A spin-1 Coulomb problem with spin–orbit coupling along one axis, in a Zeeman field

In effective atomic units, H = ½p² + 0.4S_yp_z − ½S_z − 1/r, with spin-1 matrices S. Enclose E, the lowest level with L_z = m = 0 and even parity under z → −z combined with 2S_z² − 1, in the 3D continuum.

Bounds, including intermediate ones, are rounded outwards (lower ones down, upper ones up), and each ε up to which W ≥ 0 is proved is rounded down. Gaps and percentages come from the printed numbers.

Without the attraction, H₀ has the lowest band ½p² − √((0.4p_z)² + 0.5²). At its minimum the spin lies along the field, and the energy is E₀ = −0.5.

Absorbing the coupling into a matrix gauge field costs at most 0.16/2, so the diamagnetic inequality gives E ≥ −0.5 − 0.08 − 0.5 = −1.08. Giving 0.385p² to the attraction puts its lowest level in this sector, n = 1, at −0.5/0.77. Then the band of H₀ − 0.385p² starts at −0.4²/0.46 − 0.23·0.5²/0.32 ≥ −0.5276. Together, E ≥ −1.1770. From above, the trial function e^(−λr) with nℓ, spin = 1s, +1 has ⟨H⟩ = 0.5λ² − λ − 0.5, and λ = 1 gives E ≤ −1.

To prove E ≥ ε, show that H − ε has no negative eigenvalue. For a share t of the kinetic energy, write H − ε = [t(p² + λ²)/2 − 1/r] + W. The bracket is diagonal in the Sturmians, which are Coulomb functions with the common exponent λ and ⟨1/r⟩ = 1. Its entries are tλn − 1, with n = radial nodes + ℓ + 1, so only the first few are negative. If W ≥ 0, then W ≥ WP(PWP)⁻¹PW for any projector P (Aronszajn), and with P on a few Sturmians that leaves a finite matrix.

Now P takes all Sturmians with n ≤ N. The upper bound is Rayleigh–Ritz's in the same shells, with its own λ, and both are checked in interval arithmetic.
N | functions | λ | t | lower | upper | gap/binding | seconds, given λ
1 | 2 | 1.2 | 0.73 | −1.040 | −1.000 | 0.077 | 0.009
2 | 5 | 1.2 | 0.71 | −1.02288 | −1.02131 | 0.0030 | 0.009
3 | 10 | 1.2 | 0.71 | −1.022337 | −1.022268 | 1.3e-4 | 0.009
5 | 24 | 1.2 | 0.71 | −1.022312566 | −1.022312503 | 1.2e-7 | 0.01
The binding energy obeys 0.522312503 ≤ E₀ − E ≤ 0.522312566, and relative gaps use its lower end. The earlier lower bounds fall short of the best upper one by 11% (diamagnetic inequality) and 30% (shared kinetic energy).

At N = 3 and λ = 1.2, a small t leaves more Sturmians with tλn < 1, and a large t makes W ≥ 0 fail sooner:
t | 1/(tλ) | W ≥ 0 is proved up to ε = | lower
0.07 | 11.9 | −0.5504 | none found
0.2 | 4.17 | −0.6440 | none found
0.4 | 2.08 | −0.7880 | −1.02248
0.71 | 1.17 | −1.0137 | −1.022337
0.85 | 0.980 | −1.2626 | −1.263

The best Ritz function's moments (uncertified), with the first trial's in brackets, are ⟨1/r⟩ ≈ 1.02 (1.00), ⟨r⟩ ≈ 1.46 (1.50), ⟨S_yp_z⟩ ≈ −0.120 (0) and ⟨S_z⟩ ≈ 0.978 (1.00). The weights of ℓ = 0, 1 and 2 are 0.9780, 0.0210 and 0.0010.

Varying the Zeeman field:
Zeeman field | E₀ | binding at least | at most
0 | −0.08 | 0.49999 | 0.50001
0.25 | −0.25 | 0.53037 | 0.53038
0.5 | −0.5 | 0.52231 | 0.52232
1 | −1 | 0.51503 | 0.51504
2 | −2 | 0.50929 | 0.50930
So the binding energy isn't monotonic in it.

The sector's lowest level of H + gS_z is concave in g, and its slope is the mean ⟨S_z⟩. So the chords between lower bounds at ±g and E ≤ −1.022312503 enclose that mean.
g | lower at g | lower at −g | mean ≥ | ≤
0.1 | −0.924857354 | −1.120290325 | 0.9745 | 0.9798
0.01 | −1.012540153 | −1.032090107 | 0.97723 | 0.97777
0.002 | −1.020357667 | −1.024267671 | 0.97741 | 0.97759